Ground-state phase diagram of the Ising model on the square bilayer

The infinite square bilayer consists of the integer points (x, y, z) with z = 0 or 1, with metric R² = x² + y² + z². Each site has a spin σ = ±1, and H = Σ J σᵢσⱼ, counting each pair once, with couplings labelled by symmetry class.

class | R² | example | pairs per site
1 | 1 | (0,0,0) to (1,0,0), Δz = 0 | 2
1′ | 1 | (0,0,0) to (0,0,1), Δz = ±1 | 1/2
3 | 3 | (0,0,0) to (1,1,1) | 2

Bound the ground-state energy per site, E₀, for all real J₁, J₁′ and J₃.

With spatial averages C = ⟨σᵢσⱼ⟩, the energy per site is E = 2J₁C₁ + (1/2)J₁′C₁′ + 2J₃C₃. An inequality that holds in every state of a small cluster can be averaged over all the cluster's symmetry images. That makes it a linear constraint on these moments in any configuration, periodic or not. Below, a, b, c, … are the values on a cluster's sites, in order, and brackets give the classes of their pairs.

On the tetrahedron a (1,1,0), b (1,0,0), c (0,0,0), d (0,0,1) [ab, bc in class 1; cd in 1′; da in 3], one of a = b, b = c, c = d, d ≠ a must fail. Their failure rates obey 2(1 − C₁)/2 + (1 − C₁′)/2 + (1 + C₃)/2 ≥ 1, or L₁ = 2 − 2C₁ − C₁′ + C₃ ≥ 0.
On the tetrahedron a (0,0,0), b (1,0,0), c (1,1,0), d (0,0,1) [ab, bc in 1; da in 1′; cd in 3], one of a = b, b = c, c = d, d ≠ a must fail. Their failure rates obey 2(1 − C₁)/2 + (1 − C₃)/2 + (1 + C₁′)/2 ≥ 1, or L₂ = 2 − 2C₁ + C₁′ − C₃ ≥ 0.
On the tetrahedron a (0,0,0), b (0,0,1), c (1,1,0), d (1,0,0) [cd, da in 1; ab in 1′; bc in 3], one of a = b, b ≠ c, c ≠ d, d ≠ a must fail. Their failure rates obey (1 − C₁′)/2 + (1 + C₃)/2 + 2(1 + C₁)/2 ≥ 1, or L₃ = 2 + 2C₁ − C₁′ + C₃ ≥ 0.
On the tetrahedron a (1,1,0), b (0,0,1), c (0,0,0), d (1,0,0) [cd, da in 1; bc in 1′; ab in 3], one of a = b, b ≠ c, c ≠ d, d ≠ a must fail. Their failure rates obey (1 − C₃)/2 + (1 + C₁′)/2 + 2(1 + C₁)/2 ≥ 1, or L₄ = 2 + 2C₁ + C₁′ − C₃ ≥ 0.

These, with the obvious 1 + C₁′ ≥ 0, 1 − C₁′ ≥ 0, 1 + C₃ ≥ 0 and 1 − C₃ ≥ 0, enclose a polytope with 6 vertices. As E is linear, its least value at a vertex bounds E₀ from below.

vertex | k with Lₖ = 0 | C₁ | C₁′ | C₃ | E
I | 1, 2 | 1 | 1 | 1 | (4J₁ + J₁′ + 4J₃)/2
II | 1, 2 | 1 | −1 | −1 | (4J₁ − J₁′ − 4J₃)/2
III | 1, 3 | 0 | 1 | −1 | (J₁′ − 4J₃)/2
IV | 2, 4 | 0 | −1 | 1 | (4J₃ − J₁′)/2
V | 3, 4 | −1 | 1 | 1 | (J₁′ + 4J₃ − 4J₁)/2
VI | 3, 4 | −1 | −1 | −1 | (−4J₁ − J₁′ − 4J₃)/2

Periodic structures realize these:
I: σ = +1 everywhere.
II: σ = −1 only where z ≡ 0 mod 2 (2-site cell).
III: σ = −1 only where y ≡ 0 mod 2 (4-site cell).
IV: σ = −1 only where y + z ≡ 0 mod 2 (4-site cell).
V: σ = −1 only where x + y ≡ 0 mod 2 (4-site cell).
VI: σ = −1 only where x + y + z ≡ 0 mod 2 (4-site cell).

As all 6 are realized, the bound is always exact. A realized vertex is a ground state wherever no adjacent vertex (in brackets) is lower:
I: J₁′ + 4J₃ ≤ 0 (II), J₁ + 2J₃ ≤ 0 (III), 2J₁ + J₁′ ≤ 0 (IV), J₁ ≤ 0 (V).
II: J₁′ + 4J₃ ≥ 0 (I), J₁′ ≥ 2J₁ (III), 2J₃ ≥ J₁ (IV), J₁ ≤ 0 (VI).
III: J₁ + 2J₃ ≥ 0 (I), 2J₁ ≥ J₁′ (II), 2J₃ ≥ J₁ (V), 2J₁ + J₁′ ≤ 0 (VI).
IV: 2J₁ + J₁′ ≥ 0 (I), J₁ ≥ 2J₃ (II), J₁′ ≥ 2J₁ (V), J₁ + 2J₃ ≤ 0 (VI).
V: J₁ ≥ 0 (I), J₁ ≥ 2J₃ (III), 2J₁ ≥ J₁′ (IV), J₁′ + 4J₃ ≤ 0 (VI).
VI: J₁ ≥ 0 (II), 2J₁ + J₁′ ≥ 0 (III), J₁ + 2J₃ ≥ 0 (IV), J₁′ + 4J₃ ≥ 0 (V).

The last table starts from the box in which each moment has its own range, and admits the Lₖ by cluster size. It counts the region's vertices and those that a structure realizes. The searches whose results were kept took under 0.01 s, with candidate clusters and inequalities already listed.

inequalities | vertices | realized | relative volume
none | 8 | 4 | 1.50
up to 4 sites | 6 | 6 | 1.00